Three different atoms in a one-dimensional trap

Atoms A, B and C of masses 4, 3 and 1 move on a continuous line, each in a harmonic trap with ħ = ω = 1. Pairs repel by gδ(x − x′), with g(AB) = 5, g(AC) = 3 and g(BC) = 3. E is the second level of odd parity of the internal motion, without the centre of mass's ½.

Bounds are rounded outwards (lower ones down, upper ones up). Gaps come from the printed numbers.

In mass-scaled coordinates this is a plane oscillator, where a pair of reduced mass μ makes a δ line of strength γ = g√μ: 5√(12/7) = 6.5465 for AB, 3√(4/5) = 2.6833 for AC and 3√(3/4) = 2.5981 for BC. Each ordering fills a wedge of angle φ, with cos²φ = (12/7) × (4/5)/4² = 3/35 (72.976°) for BAC, cos²φ = (12/7) × (3/4)/3² = 1/7 (67.792°) for ABC and cos²φ = (4/5) × (3/4)/1² = 3/5 (39.232°) for ACB. Free levels are 2, 2, 4, 4, 4, 4, 6, 6, …, and hard cores on all three pairs give 1 + 180°/67.792° in ABC, so 2 ≤ E ≤ 3.656.

In the free states with (1, 0) and (0, 1) quanta along and across AB, √π V = 6.5465 × [[1, 0], [0, 0]] + 2.6833 × [[3/35, 0.2799], [0.2799, 32/35]] + 2.5981 × [[1/7, −0.3499], [−0.3499, 6/7]] ≈ [[7.148, −0.158], [−0.158, 4.680]], with eigenvalues 4.670 and 7.158, so first order estimates 2 + 7.158/√π = 6.038, beyond even the hard-core value.

Weinstein weakens each line by letting it act on only n Hermite modes. With G their free resolvent, each negative eigenvalue of 1/γ + G(ε) is a level lifted above ε. Take ε = 3.18 and the mode x exp(−x²/2), which leaves 1.68 for the motion across. On one line G = Γ(−0.59)/2Γ(−0.09) = 0.1555. Between lines whose directions differ by θ, √π G = Σⱼ C(2j, j) 4⁻ʲ cos²ʲ⁻¹θ (cos²θ − 2j sin²θ)/(2j + 2 − ε):
AB and AC, θ = 72.976°: √(3/35) × [−1/1.18 − (61/70)/0.82 − (45/392)/2.82 − (243/19600)/4.82 − 0.00124/6.82 + …], so the whole series gives G = −0.3227
AB and BC, θ = 67.792°: √(1/7) × [−1/1.18 − (11/14)/0.82 − (69/392)/2.82 − (25/784)/4.82 − 0.00535/6.82 + …], so G = −0.4000
AC and BC, θ = 180° − 39.232°: −√(3/5) × [−1/1.18 − (1/10)/0.82 − (9/40)/2.82 − (81/400)/4.82 − (2457/16000)/6.82 + …], so G = 0.4989.
On AB, AC and BC, 1/γ + G = [[0.1528 + 0.1555, −0.3227, −0.4000], [−0.3227, 0.3727 + 0.1555, 0.4989], [−0.4000, 0.4989, 0.3849 + 0.1555]], with eigenvalues −0.0065, 0.085 and 1.30. Of two free levels under 3.18, one can stay, so E ≥ 3.18. At 3.23, [[0.352, −0.329, −0.406], [−0.329, 0.572, 0.488], [−0.406, 0.488, 0.584]] lifts zero of two, too few.

Rayleigh–Ritz with polynomials in each wedge's polar coordinates gives upper bounds. Gaps are relative to the shift from 2, about 1.24.
n | trial functions | lower | upper | gap | time
1 | hard cores | 3.18 | 3.66 | 39% | 70 ms
2 | 18 | 3.238 | 3.253 | 1.2% | 80 ms
4 | 60 | 3.24175 | 3.24217 | 0.034% | 0.098 s
8 | 126 | 3.242092 | 3.242146 | 0.0044% | 0.15 s
16 | 270 | 3.2421372 | 3.2421454 | 0.00066% | 0.33 s
32 | 432 | 3.2421439 | 3.2421454 | 0.00012% | 0.79 s
So 3.2421439 ≤ E ≤ 3.2421454. Eight modes give 3.192 without AB (whose trial ⟨V⟩ is 0.071), 3.217 without AC (whose trial ⟨V⟩ is 0.047) and 3.105 without BC (whose trial ⟨V⟩ is 0.266).

The same methods enclose the other low levels of this symmetry.
level | free | bounds (lower at n = 8) | all cores hard
lowest | 2 | [3.105225, 3.105266] | 1 + 180°/72.976° ≈ 3.467 in BAC
third | 4 | [4.573556, 4.573569] | 3 + 180°/72.976° ≈ 5.467 in BAC
fourth | 4 | [5.05084, 5.05100] | 1 + 180°/39.232° ≈ 5.588 in ACB
fifth | 4 | [5.18258, 5.18280] | 3 + 180°/67.792° ≈ 5.655 in ABC
sixth | 4 | [5.473112, 5.473114] | 1 + 360°/72.976° ≈ 5.933 in BAC

Scaling all couplings:
g(AB), g(AC), g(BC) | lower at n = 16 | upper
0.5, 0.3, 0.3 | 2.3297301 | 2.3297304
2.5, 1.5, 1.5 | 2.9369468 | 2.9369517
10, 6, 6 | 3.4453737 | 3.4453832
50, 30, 30 | 3.612304 | 3.612316